3 particles with the inverse-cube repulsion 1/r³ in a periodic 2D cell

3 identical classical particles lie in a periodic cell of area 3, which is a square. They and their images interact by v(r) = 1/r³. Enclose e₀, the least value of the energy per particle e.

Bounds, including those on the frustration, are rounded outwards (lower ones down, upper ones up). Gaps come from the printed bounds.

The edges are 1.732, 1.732, and the wave exp(2πik·x) with indices (n₁ n₂) has k² = q/3, where q = n₁² + n₂². Take Ewald's split v = s + w with s = ∫ exp(−τr²) τ^(1/2) dτ/Γ(3/2) over τ > π, and let a hat denote the Fourier transform. Then e = b + ½ Σ s(r) + ½ Σ m ŵ(k). The first sum is over a particle's partners and images, averaged over particles, and the second over k ≠ 0, with m = |Σ exp(2πik·x)|²/9. The constant is b = [ŵ(0) − w(0)]/2 = 4.1888. Both sums are nonnegative, so e₀ ≥ 4.188.

A Bravais lattice fits if its reciprocal basis has integer indices with determinant ±3. The best found are:
basis | q | first three r (partners) | ½ Σ s | ½ Σ m ŵ | e, at most
(1 1) (1 −2) | 2, 5 | 0.816 (2), 1.291 (4), 1.633 (2) | 0.4584 | 0.2463 | 4.894
(1 0) (0 3) | 1, 9 | 0.577 (2), 1.155 (2), 1.732 (4) | 2.90 | 1.06 | 8.15
The best of 302 numerical descents is lower by 0.041. Its fractional coordinates are about (0 0), (0.44 0.27), (0.56 0.73). A particle's nearest partners average 0.67 at 0.83, 1.33 at 0.89, 0.67 at 0.95 and 1.33 at 1.08, and its verified energy gives e₀ ≤ 4.853.

Following Delsarte and Yudin, move a function g(x) = Σ g_k cos(2πk·x)/3 from the first sum to the second. Both stay nonnegative if g lies below s summed over images and g_k ≥ −ŵ(k), and the bound rises by [g₀ − g(0)]/2. Linear programs find g, and Taylor bounds on boxes prove the inequality. Gaps are relative to the 0.664 between b and the upper bound. Unused waves have g_k = 0, so their ½ Σ m ŵ is dropped, which is listed for the best trial on the same scale. The relaxed (dual) optimum can give an unused wave an impossible m ≤ −0.002, and the first with k² < 5.5 is named.
q up to | waves | lower bound | gap | dropped | violated | seconds
1 | 4 | 4.447 | 61% | 20% | m(2 2) = −0.32 | 0.08
2 | 8 | 4.604 | 38% | 3.8% | m(2 2) = −0.32 | 0.03
5 | 20 | 4.629 | 34% | under 0.1% | m(2 2) = −0.32 | 0.06
10 | 36 | 4.648 | 31% | under 0.1% | – | 0.03
13 | 44 | no gain | – | under 0.1% | – | 0.04
So 4.648 ≤ e₀ ≤ 4.853.

The waves of the best certificate, with m averaged over those related by symmetry (uncertified; 0 means zero within the solvers' tolerance):
indices | number | q | k | ŵ | ŵ + g_k | m, relaxed | m, trial
(1 0) | 4 | 1 | 0.577 | 1.04 | 0.985 | 0 | 0.073
(1 1) | 4 | 2 | 0.816 | 0.236 | 0 | 0.33 | 0.23
(2 0) | 4 | 4 | 1.155 | 0.0174 | 0 | 0.50 | 0.38
(2 1) | 8 | 5 | 1.291 | 0.00510 | 0 | 0.50 | 0.58
(2 2) | 4 | 8 | 1.633 | 0.000148 | 0.029 | 0 | 0.030
(3 0) | 4 | 9 | 1.732 | 4.69×10⁻⁵ | 0.0030 | 0 | 0.16
(3 1) | 8 | 10 | 1.826 | 1.50×10⁻⁵ | 0 | 0.33 | 0.28
(3 2) | 8 | 13 | 2.082 | 5.12×10⁻⁷ | 0 | 0.50 | 0.41
Over all waves, and from unrounded values, the trial's ½ Σ (ŵ + g_k) m is 72% of the gap, with 71% from (1 0), and its pairs' s − g is the rest.

The infinite triangular crystal has e = 4.446. This cell provably frustrates it, by between 0.20 and 0.41 per particle.